A one-dimensional mixture of two Bose gases and one Fermi gas with contact repulsion

Spinless particles fill an infinite line, with ħ = 1, total density 1 and pair potentials λc δ(x − x′). We bound the ground-state energy per particle, E, at λ = 0.02, 0.1, 1 and 2.

Species | Density | Mass | c with A | c with B | c with C
A (boson) | 0.4 | 1 | 8 | 4 | 1
B (boson) | 0.1 | 1 | 4 | 4 | 3
C (fermion) | 0.5 | 4 | 1 | 3 | –

Bounds on E and e(γ) are rounded outwards (lower ones down, upper ones up). Gaps come from the printed numbers.

A Lieb–Liniger gas of density n, inverse mass μ and coupling g has the energy density μn³e(γ)/2, with γ = g/(μn). Here e rises from γ at weak coupling to π²/3, and is enclosed from its integral equation, at the unrounded γ. The lowest state of any symmetry is bosonic, so this is a lower bound for any set of species that share μ and g. Split H into such pieces, where the μ's of those that hold a species add to at most its 1/mass, and the g's of those that hold a pair to at most its λc. The pieces' energies add to a lower bound. Like fermions never meet, so their coupling counts as ∞.

λ | Piece | n | μ | g | γ | e(γ) ≥ | Energy
0.02 | ABC | 1 | 0.0086 | 0.02 | 2.33 | 1.1580 | 0.00498
0.02 | AB | 0.5 | 0.48 | 0.06 | 0.250 | 0.20097 | 0.00603
0.02 | A | 0.4 | 0.5114 | 0.08 | 0.391 | 0.29711 | 0.00486
0.02 | C | 0.5 | 0.2414 | ∞ | ∞ | 3.2898 | 0.04963
So E ≥ 0.0655. Unused coupling: BC 0.04.
0.1 | ABC | 1 | 0.043 | 0.1 | 2.33 | 1.158 | 0.02490
0.1 | AB | 0.5 | 0.48 | 0.3 | 1.25 | 0.7557 | 0.02267
0.1 | A | 0.4 | 0.477 | 0.4 | 2.10 | 1.083 | 0.01653
0.1 | C | 0.5 | 0.207 | ∞ | ∞ | 3.289 | 0.04255
So E ≥ 0.1066. Unused coupling: BC 0.2.
1 | ABC | 1 | 0.25 | 1 | 4.00 | 1.584 | 0.1980
1 | AB | 0.5 | 0.64 | 3 | 9.38 | 2.264 | 0.0906
1 | A | 0.4 | 0.11 | 4 | 90.9 | 3.149 | 0.0111
So E ≥ 0.299. Unused coupling: BC 2.
2 | ABC | 1 | 0.25 | 2 | 8.00 | 2.146 | 0.2683
2 | AB | 0.5 | 0.75 | 6 | 16.0 | 2.608 | 0.1223
So E ≥ 0.390. Unused coupling: AA 8, BC 4.

From above, a group of species shares one Lieb–Liniger wavefunction, with μ averaged over its particles and g over its pairs. Groups that overlap are independent, and add the mean field λc n n′ for each two of their species. Separate domains divide the line; n is then the density inside one, and its energy is weighted by its share.

λ | Group | Domain (share) | n | μ | g | γ | e(γ) ≤ | Energy
0.02 | AB | 1 (1) | 0.5 | 1 | 0.1312 | 0.262 | 0.2098 | 0.01311
0.02 | C | 1 (1) | 0.5 | 0.25 | ∞ | ∞ | 3.290 | 0.05141
Mean field adds 0.00700, so E ≤ 0.0716.
0.1 | AB | 1 (1) | 0.5 | 1 | 0.656 | 1.31 | 0.7832 | 0.04895
0.1 | C | 1 (1) | 0.5 | 0.25 | ∞ | ∞ | 3.290 | 0.05141
Mean field adds 0.03500, so E ≤ 0.1354.
1 | A | 1 (0.87) | 40/87 | 1 | 8 | 17.4 | 2.655 | 0.1122
1 | C | 1 (0.87) | 50/87 | 0.25 | ∞ | ∞ | 3.290 | 0.0679
1 | B | 2 (0.13) | 10/13 | 1 | 4 | 5.20 | 1.802 | 0.0533
Mean field adds 0.2299, so E ≤ 0.464.
2 | A | 1 (0.87) | 40/87 | 1 | 16 | 34.8 | 2.944 | 0.1245
2 | C | 1 (0.87) | 50/87 | 0.25 | ∞ | ∞ | 3.290 | 0.0679
2 | B | 2 (0.13) | 10/13 | 1 | 8 | 10.4 | 2.339 | 0.0692
Mean field adds 0.4598, so E ≤ 0.722.

Method | λ = 0.02 | λ = 0.1 | λ = 1 | λ = 2
E ≥, pieces of one species (0.02 s per λ) | 0.0613 | 0.0858 | 0.140 | 0.148
E ≥, pieces of up to two species (0.06 s) | 0.0651 | 0.1042 | 0.262 | 0.331
E ≥, pieces of up to three species (0.07 s) | 0.0655 | 0.1066 | 0.299 | 0.390
E ≤, all independent | 0.0716 | 0.1369 | 0.651 | 1.169
E ≤, one group | 1.0281 | 1.0281 | 1.029 | 1.029
E ≤, all apart | 0.1544 | 0.3003 | 0.686 | 0.774
E ≤, best grouping | 0.0716 | 0.1354 | 0.464 | 0.722
best gap/upper bound | 8.5% | 21% | 36% | 46%